A particle in a convex octagon

The vertices are A(1, 0), B(3, 0), C(5, 1), D(7, 3), E(5, 5), F(1, 3), G(0, 2) and H(0, 1). Bound the lowest eigenvalue λ of the continuum −∇² with hard walls.

Bounds are rounded outwards (lower ones down, upper ones up), and mean energies are rounded up. Gaps and errors come from the printed bounds.

Each side has a linear function d that vanishes on it, and a point's distance from it is d/|∇d|.

side | function | length | value at (3, 2) | length/distance
AB | d₁ = y | 2 | 2 | 1
BC | d₂ = 2y + 3 − x | √5 | 4 | 5/4
CD | d₃ = y + 4 − x | 2√2 | 3 | 4/3
DE | d₄ = 10 − x − y | 2√2 | 5 | 4/5
EF | d₅ = x + 5 − 2y | 2√5 | 4 | 5/2
FG | d₆ = x + 2 − y | √2 | 3 | 2/3
GH | d₇ = x | 1 | 3 | 1/3
HA | d₈ = x + y − 1 | √2 | 4 | 1/2

The area is S = 21, the perimeter P = 18.193, and the last column adds up to Q = 8.3833. As d₂ + d₅ = 8, the inradius is R ≤ 8/(√5 + √5) ≤ 1.789. With j = 2.4048255… the first zero of J₀, the classical inequalities for convex regions give:

name | inequality | bound
Hersch | λ ≥ (π/2R)² | 0.7709
Makai | λ ≥ (πP/4S)² | 0.4629
Faber–Krahn | λ ≥ πj²/S | 0.8651
Pólya–Szegő | λ ≤ j²Q/2S | 1.155
Pólya | λ ≤ (πP/2S)² | 1.852

Next, |∇ψ|² = (1/13)(2∂xψ − 3∂yψ)² + (1/13)(3∂xψ + 2∂yψ)². The longest chords in these directions are 1×(2, −3) (between F and B) and (9/5)×(3, 2) (between H and (27/5, 23/5)). On a chord t×v, the squared derivative along v costs at least π²/t², so λ ≥ π²(1/13 + 25/1053) ≥ 0.9935.

Barta's bound is the infimum of −∇²φ/φ for a positive φ. With φ = d₁^0.5 d₂^0.4 d₃^0.6 d₄^0.8 d₅^0.7 d₆^0.3 d₇^0.6 d₈^0.3 that ratio is

0.25/d₁² + 1.2/d₂² + 0.48/d₃² + 0.32/d₄² + 1.05/d₅² + 0.42/d₆² + 0.24/d₇² + 0.42/d₈² − 0.8/(d₁d₂) − 0.6/(d₁d₃) + 0.8/(d₁d₄) + 1.4/(d₁d₅) + 0.3/(d₁d₆) − 0.3/(d₁d₈) − 1.44/(d₂d₃) + 0.64/(d₂d₄) + 2.8/(d₂d₅) + 0.72/(d₂d₆) + 0.48/(d₂d₇) − 0.24/(d₂d₈) + 2.52/(d₃d₅) + 0.72/(d₃d₆) + 0.72/(d₃d₇) − 1.12/(d₄d₅) + 0.96/(d₄d₇) + 0.96/(d₄d₈) − 1.26/(d₅d₆) − 0.84/(d₅d₇) + 0.42/(d₅d₈) − 0.36/(d₆d₇) − 0.36/(d₇d₈).

Exact Bernstein coefficients on 16 triangles show it to be at least 0.808. At (3.3, 1.9), where d = (1.9, 3.5, 2.6, 4.8, 4.5, 3.4, 3.3, 4.2), it is 0.8104. This bound is below Faber–Krahn's.

Crouzeix–Raviart elements prove λ₂ ≥ 1.85, so Temple's bound is mean − variance/(1.85 − mean). The trial states are d₁d₂d₃d₄d₅d₆d₇d₈ times a polynomial. The mean energy and variance below belong to the polynomial that is best for Temple, and Rayleigh's upper bound has its own.

degree | terms | mean | variance | Temple | Rayleigh | gap/Rayleigh | time
0 | 1 | 1.388 | 1.03 | no bound | 1.388 | – | 10 ms
1 | 3 | 1.272 | 0.938 | no bound | 1.235 | – | 10 ms
2 | 6 | 1.244 | 0.7415 | 0.020 | 1.150 | 98% | 20 ms
4 | 15 | 1.247 | 0.603 | 0.247 | 1.093 | 77% | 20 ms
6 | 28 | 1.236 | 0.513 | 0.400 | 1.075 | 63% | 40 ms
8 | 45 | 1.216 | 0.4435 | 0.516 | 1.0687 | 52% | 70 ms

Lehmann–Goerisch with 986 quintic finite-element functions gives 1.064570 ≤ λ ≤ 1.064572. Measured from the latter, Temple's error at degree 8 is about 130 times Rayleigh's. At F, with 161.6°, ψ grows as r^1.11, but these polynomials as r².